A moment bootstrap for the site-dependent Hubbard model on the two-leg ladder at n = 1

Spin-½ electrons move on an infinite one-dimensional lattice with sites A, B, C and D in each cell. Each cell's bonds, with the far end's cell offset in brackets, are of two types:
  α (legs): A–C, B–D, C–A(1), D–B(1), with t = 1
  β (rungs): A–B, C–D, with t = 0.7
Each site has three bonds.

  H = −Σ_bonds t T_ij + Σ_sites (U/2) q_i²,

with T_ij = Σ_σ (c†_iσ c_jσ + h.c.) and q_i = n_i − 1. Here U = 12 on A and D; U = −2 on B and C. There is n = 1 electron per site, and e is the ground-state energy per site. Which families of operators raise the lower bound on e most?

Bounds on e are rounded outwards (lower ones down, upper ones up). Gaps and percentages come from the rounded bounds.

For any operators O_a, the matrix ⟨O_a† O_b⟩ is positive semidefinite. The expectation values (moments) of a ground state averaged over the symmetries of H, particle–hole included, obey this. So the least energy of all symmetric moments that do, and that have the given density, is a lower bound, which a sum of squares certifies. Sites are named by position, so B1 is site B of cell 1. The equations of motion
  [c↑(A1), H] = −[c↑(C0) + c↑(C1)] + 12(n↓(A1) − ½) c↑(A1) − 0.7 c↑(B1),
  [c↑(B1), H] = −[c↑(D0) + c↑(D1)] − 0.7 c↑(A1) − 2(n↓(B1) − ½) c↑(B1)
suggest which O to try.

Positive density matrices on single bonds, kept throughout, give e ≥ −1.7254. At that optimum the amplitudes g = ⟨c†_i↑ c_j↑⟩ around site A have Σg² = 3 × 0.454² ≈ 0.618, above Pauli's limit ⟨n↑⟩(1 − ⟨n↑⟩) = 0.500 × 0.500 ≈ 0.250. Operators are taken from windows: those of radius 0 to 4, counted in bonds, around the sites A0 C0 hold 2, 6, 10, 14 and 18 sites. Taking as O every c_i and c†_i in the largest window gives −1.2482. That optimum has Σg² = 3 × 0.237² ≈ 0.169. The site is empty, spin up, spin down or doubly occupied with probabilities 0.052, 0.448, 0.448 and 0.052, for which Cauchy–Schwarz allows 0.448(√0.052 + √0.052)² ≈ 0.093, so no state has these moments. Adding b_iσ = (2n_i,−σ − 1)c_iσ gives −1.0158. With windows of radius 0, 1, 2, 3 and 4 this bound is −1.7254, −1.0483, −1.0186, −1.0159 and −1.0158.

Upper bounds come from trial states. Uncorrelated sites, filled at random so as to minimize just the on-site terms, have energy −0.5. A Hartree–Fock state in a doubled cell (local spins up to 0.47, a net spin of 0.05 per site, densities that differ by up to 1.78 on equivalent sites) gives e ≤ −0.7005. Matrix-product states of bond dimension 16, 40 and 100 give e ≤ −0.7611, −0.7895 and −0.8005. A gap is the distance from a lower bound to −0.8005, relative to the energy −0.5 + 0.8005 = 0.3005 gained over the uncorrelated sites.

Each round now tries every remaining family and keeps the best. One-site operators fill the window of radius 3, and the others that of radius 2, which has 12 bonds. Here a pair i, j is a bond; a triple i, j, k is any three connected sites; l is two bonds from i; S is the spin. Adjoints and all spin components are included. The 4-site ρ is the density matrix of the sites A0 B0 C0 D0. A ground state also has ⟨[H, O]⟩ = 0, which is tried for number-conserving O of low degree whose equation needs no new moments. Trials above a size limit were skipped. Each entry is the rise of the rounded lower bound, in percent of the distance 0.2153 from −1.0158 to the upper bound, and 0 stands for anything under 0.05.
family | new moments at first | round 1 | round 2 | round 3 | round 4 | round 5 | round 6
{n_i, n_i², S_i, c†_i c_j} | 166 | 0 | 0 | 0 | 0 | 0 | 0
{c_i c_i, c_i c_j} | 62 | 0 | 0 | 0 | 0 | 0 | 0
q_i c_j | 108 | 7.4 | 0.6 | 0.6 | 1.8 | kept | kept
S_i c_j | 136 | 60.6 | kept | kept | kept | kept | kept
c†_i c_j c_j | 106 | 7.6 | 0.2 | 0.4 | 0.4 | 1.2 | kept
S_i S_j | 59 | 0 | 0 | 0 | 0 | 0 | 0
{c†_i b_j, b†_i b_j} | 352 | 0 | 0 | 0 | 0 | 0 | not tried
c†_i c_j c_k | 1438 | 2.9 | not tried | not tried | not tried | not tried | not tried
q_i q_j c_k | 588 | 0 | 0 | 0 | not tried | not tried | not tried
c†_i c_l | 132 | 0 | 0 | 0 | 0 | 0 | 0
q_i c_l | 160 | 1.7 | 2.4 | 2.0 | kept | kept | kept
S_i c_l | 224 | 13.6 | 2.6 | kept | kept | kept | kept
4-site ρ | 252 | 21.4 | 1.1 | 0.5 | 0.3 | 0.2 | not tried
⟨[H, O]⟩ = 0 | 0 | no equations | no equations | 0.2 | 0.2 | 0.2 | 0.3
Once q_i c_l is in, the gain from q_i c_j grows from 0.6% to 1.8%. Once q_i c_j is in, the gain from c†_i c_j c_j grows from 0.4% to 1.2%. Most of what 4-site ρ offered in round 1 is also supplied by S_i c_j. Most of what S_i c_l offered in round 1 is also supplied by S_i c_j.

In the ladder each row adds to those above it. The last columns are some uncertified means at one optimum. Sums and limits use their unrounded values.
added | moments | largest matrix | seconds for this solve alone | lower bound | gap | q_i² on A and D | q_i² on B and C | T_ij on α | T_ij on β | S_i·S_j on β | Σg² | its Cauchy–Schwarz limit
bonds only | 14 | 4 | <0.1 | −1.7254 | 308% | 0.290 | 0.290 | 1.815 | 1.815 | −0.533 | 0.618 | 0.206
c_i | 22 | 18 | <0.1 | −1.2482 | 149% | 0.104 | 0.557 | 0.950 | 0.950 | −0.319 | 0.169 | 0.093
b_i | 46 | 36 | <0.1 | −1.0158 | 72% | 0.106 | 0.859 | 0.675 | 0.660 | −0.044 | 0.084 | 0.095
S_i c_j | 182 | 60 | <0.1 | −0.8853 | 28% | 0.120 | 0.731 | 0.712 | 0.477 | −0.067 | 0.078 | 0.105
S_i c_l | 516 | 88 | 0.4 | −0.8796 | 26% | 0.119 | 0.725 | 0.711 | 0.469 | −0.059 | 0.077 | 0.105
q_i c_l | 882 | 116 | 0.9 | −0.8752 | 25% | 0.120 | 0.716 | 0.716 | 0.461 | −0.060 | 0.077 | 0.106
q_i c_j | 1117 | 140 | 1 | −0.8713 | 24% | 0.119 | 0.711 | 0.711 | 0.463 | −0.057 | 0.077 | 0.105
c†_i c_j c_j | 1469 | 164 | 2 | −0.8688 | 23% | 0.119 | 0.705 | 0.711 | 0.465 | −0.055 | 0.077 | 0.105
⟨[H, O]⟩ = 0 | 1469 | 164 | 2 | −0.8681 | 22% | 0.119 | 0.702 | 0.712 | 0.466 | −0.056 | 0.077 | 0.105
A spin with three neighbours has Σ_j S_i·S_j ≥ −1.25. In the row 'bonds only', site A holds a spin with probability 0.710, which allows −0.888, yet the sum is −1.598. The later rows respect this to 0.01 at that site.

From the bound −0.8681 after round 6, leaving out b_i costs 0.1212; c_i costs 0.1070; S_i c_j costs 0.0661; S_i c_l costs 0.0073; q_i c_l costs 0.0066; q_i c_j costs 0.0055; c†_i c_j c_j costs 0.0027; ⟨[H, O]⟩ = 0 costs 0.0007.

The gap 0.0676 of the best bound splits among the terms of H by the difference of their uncertified means:
term | coefficient per site | mean in the bound | in the best trial state | part of the gap
q_i² on A and D | 3 | 0.1192 | 0.1158 | −0.010
q_i² on B and C | −0.5 | 0.7018 | 0.6454 | 0.028
T_ij on α bonds | −1 | 0.7117 | 0.6882 | 0.024
T_ij on β bonds | −0.35 | 0.4659 | 0.3918 | 0.026

Result: −0.8681 ≤ e ≤ −0.8005, a gap of 22%. The best mean-field energy found, −0.7005, is too high by 0.1000 to 0.1676.